Bazley's bounds for two particles in a two-dimensional trap, with Rydberg-dressed repulsion

Two particles in ℝ² have H = ½(p₁² + p₂² + r₁² + r₂²) + V in oscillator units, with V = 300/(64 + r⁶) at distance r. E is the lowest level with relative angular momentum 3 (as for polarized fermions) and an unexcited centre of mass.

Bounds are rounded outwards (lower ones down, upper ones up). Gaps come from the printed numbers.

Write the state as f(r) times the free r³ exp(−r²/4). On f, H = 5 + K + V, and means ⟨…⟩ have the weight r⁷ exp(−r²/2). Here Krᵏ = k rᵏ − k(k + 6) rᵏ⁻², so Kr² = −16 + 2r². ⟨Krᵏ⟩ = 0 gives ⟨r²⟩ = 8, ⟨r⁴⟩ = 80, ⟨r⁶⟩ = 960, ⟨r⁸⟩ = 13440 and ⟨r¹⁰⟩ = 215040.

K has eigenfunctions f₀ = 1 and f₁ = 1 − (1/8)r², at 0 and 2, and ⟨f₁²⟩ = ⟨1 − (1/4)r² + (1/64)r⁴⟩ = 1 − 2 + 5/4 = 1/4. If P projects on the first n, Schwarz's inequality gives Bazley's V ≥ P(PV⁻¹P)⁻¹P. K plus this smaller operator is an n × n matrix with all other levels untouched, so its levels are lower bounds. V⁻¹ = (64 + r⁶)/300 needs
⟨f₀|64 + r⁶|f₀⟩ = ⟨64 + r⁶⟩ = 64 + 960 = 1024
⟨f₀|64 + r⁶|f₁⟩ = ⟨64 − 8r² + r⁶ − (1/8)r⁸⟩ = 64 − 64 + 960 − 1680 = −720
⟨f₁|64 + r⁶|f₁⟩ = ⟨64 − 16r² + r⁴ + r⁶ − (1/4)r⁸ + (1/64)r¹⁰⟩ = 976.
Normalized, V⁻¹ ≈ [[3.413, −4.800], [−4.800, 13.01]], which is inverted before rounding.
n = 1 gives the level 300/1024 ≈ 0.293 < 2, so E − 5 ≥ 0.292.
For n = 2, inverting and adding K gives [[0.6087, 0.2245], [0.2245, 2.1597]], with lowest eigenvalue 1.3842 − √(0.7755² + 0.2245²) ≈ 0.577 < 4, so E − 5 ≥ 0.576.

Rayleigh–Ritz in the same functions gives upper bounds. Here are the bounds on E − 5, with gaps relative to V's shift of this level, about 0.745.
n | lower | upper | gap
1 | 0.292 | 1.078 | 106%
2 | 0.576 | 0.758 | 24%
4 | 0.7360 | 0.7461 | 1.4%
8 | 0.7425 | 0.7454 | 0.39%
16 | 0.745184 | 0.745249 | 0.0087%
32 | 0.74524609 | 0.74524707 | 0.00013%
Inner projections and Rayleigh–Ritz on 24 powers of r, odd ones included (0.28 s), give 0.74524695 ≤ E − 5 ≤ 0.74524707. Altogether 5.74524695 ≤ E ≤ 5.74524707.